Ground-state phase diagram of the Ising model on the chain

The infinite chain has a site at every integer x, and R is the distance between two sites. Each site has a spin σ = ±1, and H = Σ J σᵢσⱼ, counting each pair once, with couplings labelled by symmetry class.

class | R² | example | pairs per site
1 | 1 | 0 to 1 | 1
2 | 4 | 0 to 2 | 1
3 | 9 | 0 to 3 | 1
5 | 25 | −4 to 1 | 1

Bound the ground-state energy per site, E₀, for all real J₁, J₂, J₃ and J₅.

With spatial averages C = ⟨σᵢσⱼ⟩, the energy per site is E = J₁C₁ + J₂C₂ + J₃C₃ + J₅C₅. An inequality that holds in every state of a small cluster can be averaged over all the cluster's symmetry images. That makes it a linear constraint on these moments in any configuration, periodic or not. Below, a, b, c, … are the values on a cluster's sites, in order, and brackets give the classes of their pairs.

On the straight row a at 0, b at 1, c at 2 [ab, bc in class 1; ac in 2], ⟨(a−b+c)²⟩ = 3 − 4C₁ + 2C₂ ≥ 1, as the sum is odd, so L₁ = 1 − 2C₁ + C₂ ≥ 0.
On the straight row a at 0, b at 1, c at 3 [ab in 1; bc in 2; ac in 3], (a−b+c)² ≥ 1 gives L₂ = 1 − C₁ − C₂ + C₃ ≥ 0.
On the sites of L₂, (b+c−a)² ≥ 1 gives L₃ = 1 − C₁ + C₂ − C₃ ≥ 0.
On the straight row −3, 0, 2 [bc in 2; ab in 3; ac in 5], (a−b+c)² ≥ 1 gives L₄ = 1 − C₂ − C₃ + C₅ ≥ 0.
On the sites of L₄, (a+b−c)² ≥ 1 gives L₅ = 1 − C₂ + C₃ − C₅ ≥ 0.
On the sites of L₄, (b+c−a)² ≥ 1 gives L₆ = 1 + C₂ − C₃ − C₅ ≥ 0.
On the sites of L₄, (a+b+c)² ≥ 1 gives L₇ = 1 + C₂ + C₃ + C₅ ≥ 0.
On the sites of L₂, (a+b−c)² ≥ 1 gives L₈ = 1 + C₁ − C₂ − C₃ ≥ 0.
On the sites of L₂, (a+b+c)² ≥ 1 gives L₉ = 1 + C₁ + C₂ + C₃ ≥ 0.
On the sites of L₁, (a+b+c)² ≥ 1 gives L₁₀ = 1 + 2C₁ + C₂ ≥ 0.
On the straight row −4, 0, 1 [bc in 1; ab in a further class 4, with R² = 16; ac in 5], (a−b+c)² ≥ 1 gives 1 − C₁ + C₅ − C₄ ≥ 0. On the straight row a at −1, b at 0, c at 1, d at 2, e at 3 [ab, bc, cd, de in 1; ac, bd, ce in 2; ad, be in 3; ae in 4], ⟨(a−b+c−d+e)²⟩ = 5 − 8C₁ + 6C₂ − 4C₃ + 2C₄ ≥ 1, so 2 − 4C₁ + 3C₂ − 2C₃ + C₄ ≥ 0. Adding these two cancels C₄ and leaves L₁₁ = 3 − 5C₁ + 3C₂ − 2C₃ + C₅ ≥ 0.
On the straight row −4, 0, 1 [bc in 1; ab in 4; ac in 5], (b+c−a)² ≥ 1 gives 1 + C₁ − C₅ − C₄ ≥ 0. On the straight row a at −1, b at 0, c at 1, d at 2, e at 3 [ab, bc, cd, de in 1; ac, bd, ce in 2; ad, be in 3; ae in 4], ⟨(a+b+c+d+e)²⟩ = 5 + 8C₁ + 6C₂ + 4C₃ + 2C₄ ≥ 1, so 2 + 4C₁ + 3C₂ + 2C₃ + C₄ ≥ 0. Adding these two cancels C₄ and leaves L₁₂ = 3 + 5C₁ + 3C₂ + 2C₃ − C₅ ≥ 0.

These enclose a polytope with 9 vertices. As E is linear, its least value at a vertex bounds E₀ from below.

vertex | k with Lₖ = 0 | C₁ | C₂ | C₃ | C₅ | E
I | 1, 2, 3, 4, 5, 6, 8, 11 | 1 | 1 | 1 | 1 | J₁ + J₂ + J₃ + J₅
II | 2, 4, 5, 7, 8, 9, 10, 12 | −1 | 1 | −1 | −1 | J₂ − J₁ − J₃ − J₅
III | 3, 4, 6, 8, 10 | −1/3 | −1/3 | 1 | −1/3 | (3J₃ − J₁ − J₂ − J₅)/3
IV | 1, 3, 6, 7, 9, 10, 11, 12 | 0 | −1 | 0 | 0 | −J₂
V | 1, 5, 6, 9, 12 | 1/5 | −3/5 | −3/5 | 1 | (J₁ − 3J₂ − 3J₃ + 5J₅)/5
VI | 5, 6, 8, 10, 12 | −3/5 | 1/5 | 1/5 | 1 | (J₂ + J₃ + 5J₅ − 3J₁)/5
VII | 1, 2, 5, 7, 9 | 1/3 | −1/3 | −1 | 1/3 | (J₁ − J₂ − 3J₃ + J₅)/3
VIII | 1, 2, 4, 7, 11 | 3/5 | 1/5 | −1/5 | −1 | (3J₁ + J₂ − J₃ − 5J₅)/5
IX | 3, 4, 7, 10, 11 | −1/5 | −3/5 | 3/5 | −1 | (3J₃ − J₁ − 3J₂ − 5J₅)/5

Periodic structures realize these:
I: σ = +1 everywhere.
II: σ = −1 only where x ≡ 0 mod 2 (2-site cell).
III: σ = −1 only where x ≡ 0 mod 3 (3-site cell).
IV: σ = −1 only where x ≡ 0, 1 mod 4 (4-site cell).
V: σ = +1 only where x ≡ 0, 1 mod 5 (5-site cell).
VI: σ = −1 only where x ≡ 0, 2 mod 5 (5-site cell).
VII: σ = −1 only where x ≡ 0, 1, 2 mod 6 (6-site cell).
VIII: σ = −1 only where x ≡ 0, 1, 2, 3, 4 mod 10 (10-site cell).
IX: σ = −1 only where x ≡ 0, 1, 3, 4, 7 mod 10 (10-site cell).

As all 9 are realized, the bound is always exact. A realized vertex is a ground state wherever no adjacent vertex (in brackets) is lower, for example:
VII: J₁ + 2J₂ + 3J₃ + J₅ ≥ 0 (I), J₂ ≥ J₁ + J₅ (II), 3J₃ ≥ J₁ + 2J₂ + J₅ (IV), 3J₃ + 5J₅ ≥ J₁ + 2J₂ (V), J₁ + 2J₂ + 3J₃ ≥ 5J₅ (VIII).
VIII: J₁ + 2J₂ + 3J₃ + 5J₅ ≥ 0 (I), J₂ ≥ 2J₁ + J₃ (II), J₃ + 5J₅ ≥ 3J₁ + 6J₂ (IV), 5J₅ ≥ J₁ + 2J₂ + 3J₃ (VII), J₃ ≥ J₁ + J₂ (IX).
IX: 3J₁ + 4J₂ + J₃ + 5J₅ ≥ 0 (I), 2J₂ ≥ J₁ + 2J₃ (II), 2J₂ + 3J₃ + 5J₅ ≥ J₁ (III), J₁ + 5J₅ ≥ 2J₂ + 3J₃ (IV), J₁ + J₂ ≥ J₃ (VIII).

The last table starts from the box in which each moment has its own range, and admits the Lₖ by cluster size. It counts the region's vertices and those that a structure realizes. The searches whose results were kept took 0.2 s.

inequalities | vertices | realized | relative volume
none | 16 | 2 | 9.38
up to 3 sites | 11 | 9 | 1.04
up to 5 sites | 9 | 9 | 1.00